Moment hierarchy for the spin-1/2 XY model on a bond-depleted face-centred cubic lattice, J = (1, 0.6)

Spins 1/2 with Pauli matrices X, Y, Z sit on an infinite face-centred cubic lattice with 1/6 of its bonds removed. Its 3D cell has two sites (A1, A2), and A2(1,0,0) is A2 shifted by (1,0,0) cells. Each cell's ten bonds form two symmetry classes:
class 1, J₁ = 1: A1–A2, A1–A2(1,0,0), A1–A2(0,−1,0), A1–A2(0,0,−1), A1–A2(1,−1,0), A1–A2(1,0,−1), A1–A2(0,−1,−1), A1–A2(1,−1,−1) (making a connected net)
class 2, J₂ = 0.6: A1–A1(1,0,0), A2–A2(0,1,0) (making chains)
H = Σ J (XᵢXⱼ + YᵢYⱼ) counts each bond once. Bound the ground-state energy per site, e.

Bounds and proved ranges are rounded outwards (lower ends down, upper ends up). Gaps and percentages come from the printed numbers.

Let t₁, t₂ be the means of ⟨XX + YY⟩ over each class. Then e = 4t₁ + 0.6 t₂. Averaged over spin rotations about z, a bond has ⟨XX⟩ = ⟨YY⟩ = t/2. Squares give a first bound. Products are symmetrized, so that anticommuting strings cancel, and a string outside H is bounded by ±1.
Call A1 site 0 and A2, A2(1,0,0), A2(0,−1,0), A2(0,0,−1), A2(1,−1,0), A2(1,0,−1), A2(0,−1,−1), A2(1,−1,−1), A1(1,0,0), A1(−1,0,0) sites 1 to 10, with T₁ = X₀X₁+X₀X₂+X₀X₃+X₀X₄+X₀X₅+X₀X₆+X₀X₇+X₀X₈+Y₀Y₁+Y₀Y₂+Y₀Y₃+Y₀Y₄+Y₀Y₅+Y₀Y₆+Y₀Y₇+Y₀Y₈ and T₂ = X₀X₉+X₀X₁₀+Y₀Y₉+Y₀Y₁₀. For V = 11.46 + T₁ + 0.45 T₂,
  0 ≤ V² = 131.3316 + 22.92 T₁ + 10.314 T₂ + T₁² + 0.9 T₁T₂ + 0.2025 T₂².
On average T₁ = 8t₁, T₂ = 2t₂, T₁² ≤ 128 + 8t₂, T₁T₂ ≤ 16 + 8t₁ and T₂² ≤ 12, so 190.56 t₁ + 28.628 t₂ ≥ −276.1616.
Multiplying by 0.02099 gives e ≥ −5.79664 + R, with the remainder R = 0.00015 t₁ − 0.00091 t₂ (rounded away from zero). Since t₁ ≥ −2 and t₂ ≤ 2, R ≥ −0.00212. So e ≥ −5.7988.

Any state bounds e from above. These repeat a unit along the given cell vectors, perhaps with commuting or disjoint gates on top, so that interval arithmetic can evaluate them on the infinite lattice.
optimized unit | repeated by | e ≤
two unentangled spins | (1,0,0) (0,1,0) (0,0,1) | −3.4 + 10⁻⁶
two spins with 10 commuting gates exp(−iθSᶻSᶻ), one a bond, in local axes | (1,0,0) (0,1,0) (0,0,1) | −3.5626
one 14-site cluster | (2,1,0) (1,−1,−1) (0,2,−1) | −3.4888
one 16-site cluster joined by four 4-site gates | (2,−1,1) (1,2,0) (1,−1,−1) | −3.5314

The matrix ⟨P†Q⟩ over any list of operators is positive semidefinite in every state. A ground state averaged over symmetries keeps its energy, so entries can be equated under translations and 16 point operations, and many vanish or coincide by spin symmetries and time reversal. Optimizing over the remaining entries, or moments, is a semidefinite program, whose dual certificate is verified in interval arithmetic. The list is centred on A1, with 1 included, and reach is the sum of an operator's sites' distances from the centre, in bonds. For example, with A1, A2, A1(1,0,0), A2(1,0,0) as sites 0 to 3, the matrix's real part includes
P \ Q | X₀ | X₁ | X₂ | iZ₀Y₂ | iZ₀Y₃
X₀ | 1 | (1/2)t₁ | (1/2)t₂ | (1/2)t₂ | (1/2)t₁
X₁ | (1/2)t₁ | 1 | ⟨X₁X₂⟩ | 0 | 0
X₂ | (1/2)t₂ | ⟨X₁X₂⟩ | 1 | −⟨Z₀Z₂⟩ | 0
iZ₀Y₂ | (1/2)t₂ | 0 | −⟨Z₀Z₂⟩ | 1 | (1/2)t₁
iZ₀Y₃ | (1/2)t₁ | 0 | 0 | (1/2)t₁ | 1

rung | operators added (how many) | moments | e ≥ | relative gap to −3.5626 | uncertified t₁, t₂ | seconds
1 | X, Y, Z to reach 1 (33); H's own bond strings to reach 1 (20) | 20 | −4.3033 | 21% | −1.23, 1.04 | <0.1
2 | X, Y, Z to reach 3 (435); H's own bond strings to reach 3 (176) | 603 | −4.3033 | 21% | −1.23, 1.04 | 0.9
3 | other Pauli strings on bonds to reach 2 (154) | 852 | −3.6738 | 3.1% | −1.06, 0.93 | 2
4 | H's own bond strings to reach 4 (344); other Pauli strings on bonds to reach 4 (1204) | 4010 | −3.6602 | 2.7% | −1.05, 0.93 | 54

Starting from rung 3's −3.6738, each group of operators is either dropped or extended by one shell, and the extensions' gains were used to choose rung 4:
operators | e ≥ if dropped | next reach (how many) | moments | e ≥ if extended
X, Y, Z | −3.8908 | not run | – | –
H's own bond strings | −3.6738 | 4 (344) | 1320 | −3.6738
other Pauli strings on bonds | −4.3033 | 3 (616) | 2054 | −3.6608
Dropping other Pauli strings on bonds costs most, 0.6295 or 566% of that rung's gap. Of the extensions that were run, that of other Pauli strings on bonds gains most, 0.013 or 12% of that rung's gap.

Rung 4 raises the −5.7988 worked out above to −3.6602, with a separate certificate that isn't printed. So −3.6602 ≤ e ≤ −3.5626, which is 0.1626 to 0.2602 below the unentangled state's −3.4. Minimizing and maximizing a mean under rung 3 and e ≤ −3.5626 bounds it too.
symmetry-averaged mean | rung 4, uncertified | best trial state | proved range
t₁ | −1.054 | −1.032 | −1.061 to −1.000
t₂ | 0.926 | 0.944 | 0.735 to 1.059
XX on A1–A1(0,1,0) (2 steps) | 0.503 | not run | 0.382 to 0.596
XX on A1–A1(0,0,1) (2 steps) | 0.508 | not run | 0.383 to 0.613
XX on A1–A1(0,2,0) (3 steps) | 0.480 | not run | 0.261 to 0.624
XX on A1–A2(0,0,1) (3 steps) | −0.494 | not run | −0.559 to −0.350

At other values of J₂, rung 3 and a state with commuting gates, its repeating unit and angles chosen afresh for each row, give these bounds, beside the rung's uncertified means:
J₂ | e ≥ | e ≤ | relative gap | t₁ | t₂ | XX on A1–A1(0,1,0)
0 | −4.2424 | −4.1423 | 2.4% | −1.06 | 0.97 | 0.50
0.2 | −4.0498 | −3.9462 | 2.6% | −1.06 | 0.95 | 0.50
0.4 | −3.8604 | −3.7529 | 2.9% | −1.06 | 0.94 | 0.50
0.8 | −3.4902 | −3.3755 | 3.4% | −1.05 | 0.91 | 0.50
1 | −3.3108 | −3.1920 | 3.7% | −1.05 | 0.88 | 0.50
1.4 | −2.9760 | −2.8366 | 4.9% | −1.02 | 0.77 | 0.47